Weighted Anderson clusters for a spin-(½, 1, ½, 1, ½) Heisenberg branched chain with five sites and three pendant spins per cell

Each cell n ∈ ℤ has spins aₙ, bₙ, cₙ, dₙ and fₙ of lengths ½, 1, ½, 1 and ½ (ħ = 1), and

H = Σₙ [2 aₙ·bₙ + aₙ·dₙ + dₙ·aₙ₊₁ + cₙ·dₙ + dₙ·fₙ].

Bound the ground-state energy per cell, e, by sharing each coupling among its copies in a finite cluster, equally and then optimally.

Gaps and percentage ranges come from the printed, rounded bounds, and the ranges are rounded outwards (lower ends down, upper ends up).

If the translates of K add up to H, then e is at least K's lowest level. All bounds are verified and rounded outwards. On the consecutive sites d₁, f₁, a₂, b₂, c₂, d₂ (written d₁…d₂), equal shares give

K = 2 a₂·b₂ + a₂·d₂ + d₁·a₂ + c₂·d₂ + d₁·f₁.

The sectors of K begin at −4.101 for total spin ½ (13 multiplets), −4.608 for 3/2 (17), −3.254 for 5/2 (12), −1.799 for 7/2 (5) and 3 for 9/2 (1). So e ≥ −4.608.

On c₁…d₂, equal shares give

K = 2 a₂·b₂ + a₂·d₂ + d₁·a₂ + (1/2) (c₁·d₁ + c₂·d₂) + d₁·f₁.

The lowest sectors of K begin at −3.955 for total spin 0 (13 multiplets), −4.516 for 1 (30), −4.015 for 2 (29) and −3.318 for 3 (17). So e ≥ −4.516.

The lowest multiplet has ⟨c₁·d₁⟩ = −0.90 and ⟨c₂·d₂⟩ = −0.95. To first order, moving part of a positive coupling to a copy with a higher mean raises the level. Optimizing and rounding gives

K = 2 a₂·b₂ + a₂·d₂ + d₁·a₂ + 0.7 c₁·d₁ + 0.3 c₂·d₂ + d₁·f₁.

The lowest sectors of K begin at −3.954 for total spin 0, −4.5102 for 1, −4.109 for 2 and −3.416 for 3. So e ≥ −4.511.

Matrix-product states of bond dimension χ give e ≤ −4.263 (χ = 2), −4.341 (χ = 4) and −4.381 (χ = 8 to 48). For 10 of the 23 clusters tried, picked by their results, the table has the lower bound with equal shares, that level's total spin, and the bound with optimized shares. A gap is the distance to −4.381 as a fraction of |e| ≈ 4.381.

cluster | spins | states | equal shares | total spin | gap | optimized | gap | time
d₁…d₂ | 6 | 216 | −4.608 | 3/2 | 5.2% | −4.608 | 5.2% | 0.01 s
c₁…d₂ | 7 | 432 | −4.516 | 1 | 3.1% | −4.511 | 3.0% | 0.02 s
c₁…f₂ | 8 | 864 | −4.462 | ½ | 1.8% | −4.462 | 1.8% | 0.01 s
c₁…a₃ | 9 | 1728 | −4.626 | 0 | 5.6% | −4.462 | 1.8% | 0.08 s
f₁…c₃ | 9 | 1728 | −4.533 | degenerate | 3.5% | −4.533 | 3.5% | 0.02 s
a₁…d₂ | 9 | 2592 | −4.540 | 3/2 | 3.6% | −4.454 | 1.7% | 0.1 s
b₁…f₂ | 9 | 2592 | −4.462 | degenerate | 1.8% | −4.462 | 1.8% | 0.03 s
d₁…b₃ | 9 | 2592 | −4.540 | 3/2 | 3.6% | −4.454 | 1.7% | 0.1 s
a₁…f₂ | 10 | 5184 | −4.524 | 1 | 3.3% | −4.435 | 1.2% | 0.2 s
a₁…a₃ | 11 | 10368 | −4.577 | ½ | 4.5% | −4.435 | 1.2% | 0.4 s

So −4.435 ≤ e ≤ −4.381. The lower bound comes from the row a₁…a₃, whose shares are listed below. The cluster f₁…c₃, which cuts d₁·a₂, d₁·f₁ on the left and a₃·d₃, c₃·d₃ on the right, leaves an optimized gap of 0.152, which is 2.1 times the 0.073 of d₁…b₃, which cuts a₁·d₁, c₁·d₁ on the left and a₃·d₃ on the right. On d₁…b₃ optimizing gains 0.086. With the rest kept equal, reweighting aₙ·bₙ alone recovers 54% of the unrounded gain; dₙ·aₙ₊₁ and dₙ·fₙ alone, 63% (separate gains need not add up).

On a₁…a₃, the rounded shares below, listed from left to right, prove e ≥ −4.435. At the optimum, some state of the lowest level gives all copies of a term one mean. The means are uncertified.

term | copies' means at equal shares | new shares | common mean at the optimum | trial state
aₙ·bₙ | −0.95, −0.91 | 0.22, 1.78 | −0.894 | −0.907
aₙ·dₙ | −0.37, −0.40 | 0.3, 0.7 | −0.400 | −0.369
dₙ·aₙ₊₁ | −0.36, −0.82 | 0.99, 0.01 | −0.425 | −0.369
cₙ·dₙ | −0.92, −0.82 | 0.72, 0.28 | −0.910 | −0.915
dₙ·fₙ | −0.92, −0.82 | 0.72, 0.28 | −0.910 | −0.915

The classical energy is −3, so fluctuations deepen it by 46.0 to 47.9%. Linear spin-wave theory gives −4.1594, above [−4.435, −4.381].

With coupling J on aₙ·dₙ, dₙ·aₙ₊₁, cₙ·dₙ and dₙ·fₙ, the cluster c₁…d₂ has these rounded best shares. The upper bounds use χ ≤ 16.

J | equal-share bound | shares of cₙ·dₙ | e ≥ | e ≤
0.25 | −2.571 | 0.15625, 0.09375 | −2.570 | −2.549
0.5 | −3.185 | 0.35, 0.15 | −3.183 | −3.135
1.5 | −5.943 | 1, 0.5 | −5.932 | −5.691
2 | −7.430 | 1.5, 0.5 | −7.411 | −7.038